A two-electron quantum dot, between two solvable couplings

Two electrons in ℝ² have H = ½(p₁² + p₂² + r₁² + r₂²) + V in oscillator units, with V = 10/r at distance r. In effective atomic units that is ω = 1/100. E is the lowest level with relative angular momentum 3 (a triplet) and an unexcited centre of mass.

Bounds are rounded outwards (lower ones down, upper ones up), and λ's fraction of the way between the solvable couplings is rounded down. Relative errors come from the printed numbers.

Write the state as f(r) times the free r³ exp(−r²/4). On f, H = 5 + K + V, and means ⟨…⟩ have the weight r⁷ exp(−r²/2). Here Krᵏ = k rᵏ − k(k + 6) rᵏ⁻². With V = λ/r and ε = E − 5, f = Σcₖrᵏ needs k(k + 6)cₖ = λcₖ₋₁ + (k − 2 − ε)cₖ₋₂, with c₀ = 1.

To end at degree 3 the series needs ε = 3, and then c₁ = (1/7)λ, c₂ = −3/16 + (1/112)λ², c₃ = −(53/3024)λ + (1/3024)λ³ and c₄ = 3/640 − (1/1512)λ² + (1/120960)λ⁴. The largest zero of c₄, λ² = 40 + √1033, λ ≈ 8.49355, gives the nodeless ground state f ≈ 1 + 1.213r + 0.4566r² + 0.05376r³.

To end at degree 4 the series needs ε = 4, and then c₁ = (1/7)λ, c₂ = −1/4 + (1/112)λ², c₃ = −(19/756)λ + (1/3024)λ³, c₄ = 1/80 − (13/12096)λ² + (1/120960)λ⁴ and c₅ = (569/831600)λ − (17/665280)λ³ + (1/6652800)λ⁵. The largest zero of c₅, λ² = 85 + √2673, λ ≈ 11.6919, gives likewise f ≈ 1 + 1.670r + 0.9705r² + 0.2347r³ + 0.02007r⁴.

ε(λ) is concave, being a minimum of linear functions, and λ = 10 lies at least 0.47100 of the way from 8.49355 to 11.6919, so ε ≥ 3 + 0.47100 ≥ 3.4710. The two exact states, used as trial states, give the tangents 3 + 1.50645 × 0.32176 ≤ 3.4848 and 4 − 1.6919 × 0.30412 ≤ 3.4855, whose slopes are their means of 1/r. The chord can be rescaled. Give the first problem 0.54 of the relative kinetic energy and 0.478 of the trap, and the second the rest. They use 8.49355(0.54³ × 0.478)^¼ + 11.6919(0.46³ × 0.522)^¼ ≈ 9.9998 of λ, so ε ≥ 7√(0.54 × 0.478) + 8√(0.46 × 0.522) − 4 ≥ 3.4765.

At λ = 10 itself, take ε = 3.456, the best from a scan, and stop at degree 4, working with exact coefficients and rounding only for display:
f ≈ 1 + (10/7)r + 0.67686r² + 0.12074r³ + 0.0055476r⁴
(K + V − 3.456)f ≈ 0.0004181r³ + 0.003018r⁴.
Both are positive, so Barta gives ε ≥ 3.456.
With 3.623 and degree 3:
f ≈ 1 + (10/7)r + 0.66642r² + 0.10804r³
(K + V − 3.623)f ≈ −0.001209r² − 0.06731r³.
Their signs differ everywhere, so the mean energy is lower and ε ≤ 3.623.

⟨Krᵏ⟩ = 0 and ⟨r⟩ = μ = (35/16)√(π/2) ≈ 2.741625 give ⟨r²⟩ = 8, ⟨r³⟩ = 9μ, ⟨r⁴⟩ = 80, ⟨r⁵⟩ = 99μ, ⟨r⁶⟩ = 960, ⟨r⁷⟩ = 1287μ and ⟨r⁸⟩ = 13440. So Barta's unrounded f has ⟨f²⟩ ≈ 229.81, mean 3.456 + 0.02208251 and variance 8.447×10⁻⁵. The series ends at degree 5 with one change of sign at λ ≈ 8.904, where the second level is therefore at least 5, and it rises with λ, so Temple subtracts 8.447×10⁻⁵/(5 − 3.47808251).

Against the estimate ε ≈ 3.47803711 from 14 powers:
method | ε | relative error
chord | ≥ 3.4710 | 0.20%
rescaled chord | ≥ 3.4765 | 0.044%
series of degree 4 | ≥ 3.456 | 0.63%
Temple | ≥ 3.478027 | 0.00029%
better tangent | ≤ 3.4848 | 0.19%
series of degree 3 | ≤ 3.623 | 4.2%
mean of Barta's f | ≤ 3.478083 | 0.0013%
Hence 8.478027 ≤ E ≤ 8.478083.